The anatomy of a DQG certificate for SH at 2.7 Å, (5e, 6o)

The bond is stretched from 1.35 to 2.7 Å. H is the Coulomb Hamiltonian of 5 electrons in the 6 natural orbitals of a ²B₁ CASSCF/cc-pVDZ solution, with 6 inner orbitals (4 a₁, 1 b₁, 1 b₂) kept full. This finite model is defined by its integrals in double precision, and its lower bounds say nothing about the continuum.

Orbitals (C2v labels; main atomic weights; outer means beyond the valence shells):
1 (b₂): S 3pπ
2 (a₁): σ; S 3p 53%, H 1s 47%
3 (b₁): S 3pπ
4 (a₁): σ*; H 1s 52%, S 3p 48%
5 (a₁): outer S d
6 (a₂): outer S dδ

The determinant Φ with occupations |221000⟩ and unpaired spins up lies at −397.8840 hartree. E is H's lowest doublet eigenvalue, in millihartree (mEh) from there, and −E will be called the correlation energy. Which spin and symmetry blocks of the D, Q and G conditions carry the lower bound, and which squares hold its slack?

Energy bounds are rounded outwards (lower ones down, upper ones up). The gaps and percentages that follow come from the printed numbers, except the channels' shares in Φ and Ψ, which are rounded to add up to 100%.

⟨H⟩ is linear in the one- and two-electron density matrices (the moments), so its minimum under conditions that every state obeys is a lower bound, here certified in interval arithmetic. The minimizing moments are called the optimum. With annihilators a, occupations n = a†a and their total N, ⟨B†B⟩ ≥ 0 for any linear combination B of monomials aa (D), a†a† (Q) or a†a (G). For aaa (T1) or a†aa (T2), the three-electron terms cancel in ⟨B†B + BB†⟩ ≥ 0. T2′ is ⟨B†B + CC†⟩ ≥ 0, where C is of type a†aa and B adds single annihilators to it. The moments are averaged over the doublet (Φ's and Ψ's below, too), and obey the sum rules ⟨S²⟩ = 3/4 and ⟨X(N − 5)⟩ = 0 for X = 1 or a†a. So the 5 electrons form 4 singlet and 6 triplet pairs, and the 7 holes 15/2 and 27/2. The singlet operators are P(p,q) = (a_p↑a_q↓ + a_q↑a_p↓)/√2, P(p,p) = a_p↑a_p↓ and C(p,q) = (a†_p↑a_q↑ + a†_p↓a_q↓)/√2, and the triplets are represented by R(p,q) = a_p↑a_q↑ and M(p,q) = a†_p↑a_q↓. Each condition thus splits into a singlet and a triplet channel, which are matrices with a row for each operator.

Full CI (51 ²B₁ functions) gives a state Ψ with the leading weights |221000⟩ 0.624, |201200⟩ 0.231, |211100⟩ 0.137, |021020⟩ 0.0021, |120011⟩ 0.0018, |021002⟩ 0.0013 and occupations 1.986, 1.396, 0.997, 0.604, 0.010, 0.007. Ψ proves E ≤ −130.4009 and is numerically exact, so a lower bound's gap to that is its own slack. DQG gives E ≥ −135.68 in 0.1 s, a gap of 5.2791 mEh, or 4.0% of the correlation energy.

The multipliers found write H − L = Σ w B†B, with L the bound and w ≥ 0 in mEh, up to the sum rules and the spin average. So in Φ the squares add up to −L = 135.68 mEh. These are the largest, with the leading terms of each normalized B (all such details are uncertified).
block | terms of B that annihilate Φ | its other terms | w | ⟨B†B⟩ in Φ | product
G singlet A₁ | 0.61 C(2,4) + 0.33 C(4,4) − 0.32 C(6,6) + … | 0.38 C(4,2) + 0.33 C(2,2) − 0.24 C(3,3) − 0.21 C(1,1) | 216 | 0.14 | 30.2
D singlet A₁ | 0.67 P(2,4) + 0.62 P(4,4) + 0.11 P(2,5) + … | 0.38 P(2,2) + … | 206 | 0.15 | 30.9
Q singlet A₁ | 0.78 P†(2,4) + 0.53 P†(2,2) + … | 0.33 P†(4,4) + … | 232 | 0.11 | 25.5
G singlet B₂ | 0.91 C(1,5) − 0.41 C(3,6) + … | −0.09 C(6,3) + 0.07 C(5,1) + … | 882 | 0.0092 | 8.11
That is 70% of the sum.

In Ψ they add up to the gap, and the bound would be exact if every B annihilated Ψ. These are the largest there.
block | terms of B that annihilate Φ | its other terms | w | ⟨B†B⟩ in Ψ | product
G triplet A₁ | 0.64 M(2,4) − 0.41 M(6,6) + 0.37 M(5,5) + … | −0.37 M(4,2) + 0.09 M(3,3) | 42.8 | 0.025 | 1.07
G triplet A₁ | 0.91 M(6,6) + 0.29 M(2,4) + 0.22 M(5,5) + … | −0.17 M(4,2) + 0.04 M(3,3) | 177 | 0.0058 | 1.03
G singlet B₂ | 0.91 C(1,5) − 0.41 C(3,6) + … | −0.09 C(6,3) + 0.07 C(5,1) + … | 882 | 0.00053 | 0.467
Q singlet B₁ | 0.83 P†(2,3) + … | −0.55 P†(3,4) + … | 30.9 | 0.014 | 0.433
That is 57% of the sum.

Each channel's share of those two sums, over all its squares before rounding, and the bound without it:
channel | rows | in Φ | in Ψ | E ≥ without it | factor on the gap
D singlet | 21 | 25% | 7% | −144.64 | ×2.70
D triplet | 15 | 1% | 5% | −147.50 | ×3.24
Q singlet | 21 | 30% | 21% | −164.7 | ×6.50
Q triplet | 15 | < 1% | < 1% | −135.68 | ×1.00
G singlet | 36 | 34% | 24% | −155.5 | ×4.75
G triplet | 36 | 10% | 43% | −139.06 | ×1.64

Without the Q singlet, the optimum violates Q, for example on orbital 1 [S 3pπ]. For B = a†₁↑a†₁↓, B†B = (1−n₁↑)(1−n₁↓) = 1 − n₁↑ − n₁↓ + n₁↑n₁↓ has the mean 0.006 in Ψ, but −0.120 in that optimum.

Without the G singlet, the optimum violates G, for example on orbitals 1 [S 3pπ], 2 [σ] and 4 [σ*]. Take B₁ = a†₁↑a₂↑ and B₂ = a†₁↑a₄↑.
rounded mean of | Ψ | optimum
B₁†B₁ = (1−n₁↑)n₂↑ = n₂↑ − n₁↑n₂↑ | 0.005 | 0.026
B₂†B₂ = (1−n₁↑)n₄↑ = n₄↑ − n₁↑n₄↑ | 0.002 | 0.012
B₁†B₂ = (1 − n₁↑)a†₂↑a₄↑ | 0.000 | 0.036
In the last column the cross term's size exceeds the Cauchy–Schwarz limit √(0.026×0.012) = 0.018. For B = B₁ − B₂, ⟨B†B⟩ = 0.026 + 0.012 − 2×0.036 = −0.034, against 0.007 in Ψ.

Without the D triplet, the optimum violates D, for example on orbitals 1 [S 3pπ] and 5 [outer S d]. For B = a₅↑a₁↑, B†B = n₁↑n₅↑ has the rounded mean 0.000 in Ψ, but −0.010 in that optimum.

Without the D singlet, the optimum violates D, for example on orbitals 3 [S 3pπ] and 6 [outer S dδ]. Take B₁ = a₃↓a₃↑ and B₂ = a₆↓a₆↑.
rounded mean of | Ψ | optimum
B₁†B₁ = n₃↑n₃↓ | 0.000 | 0.023
B₂†B₂ = n₆↑n₆↓ | 0.002 | 0.003
B₁†B₂ = a†₃↑a†₃↓a₆↓a₆↑ | 0.000 | −0.053
In the last column the cross term's size exceeds the Cauchy–Schwarz limit √(0.023×0.003) = 0.008. For B = B₁ + B₂, ⟨B†B⟩ = 0.023 + 0.003 − 2×0.053 = −0.080, against 0.002 in Ψ.

Without the G triplet, the optimum violates G, for example on orbital 6 [outer S dδ]. For B = a†₆↑a₆↓, B†B = (1−n₆↑)n₆↓ = n₆↓ − n₆↑n₆↓ has the mean 0.001 in Ψ, but −0.005 in that optimum.

Dropping a single symmetry block of G gives these lower bounds, and factors on the gap.
symmetry | rows | singlet | triplet
A₁ | 12 | −136.50 (×1.16) | −136.44 (×1.14)
A₂ | 8 | −135.88 (×1.04) | −135.68 (×1.00)
B₁ | 8 | −140.51 (×1.91) | −136.82 (×1.22)
B₂ | 8 | −151.3 (×3.96) | −136.69 (×1.19)

Adding three-index channels to DQG, one at a time:
added | rows | E ≥ | gap closed | seconds
T1 doublet | 70 | −133.36 | 44% | 0.2
T1 quartet | 20 | −135.68 | 0% | 0.2
T2′ doublet | 222 | −130.5451 | 97% | 0.5
T2′ quartet | 90 | −131.826 | 73% | 0.2
all four | 402 | −130.4870 | 98% | 0.7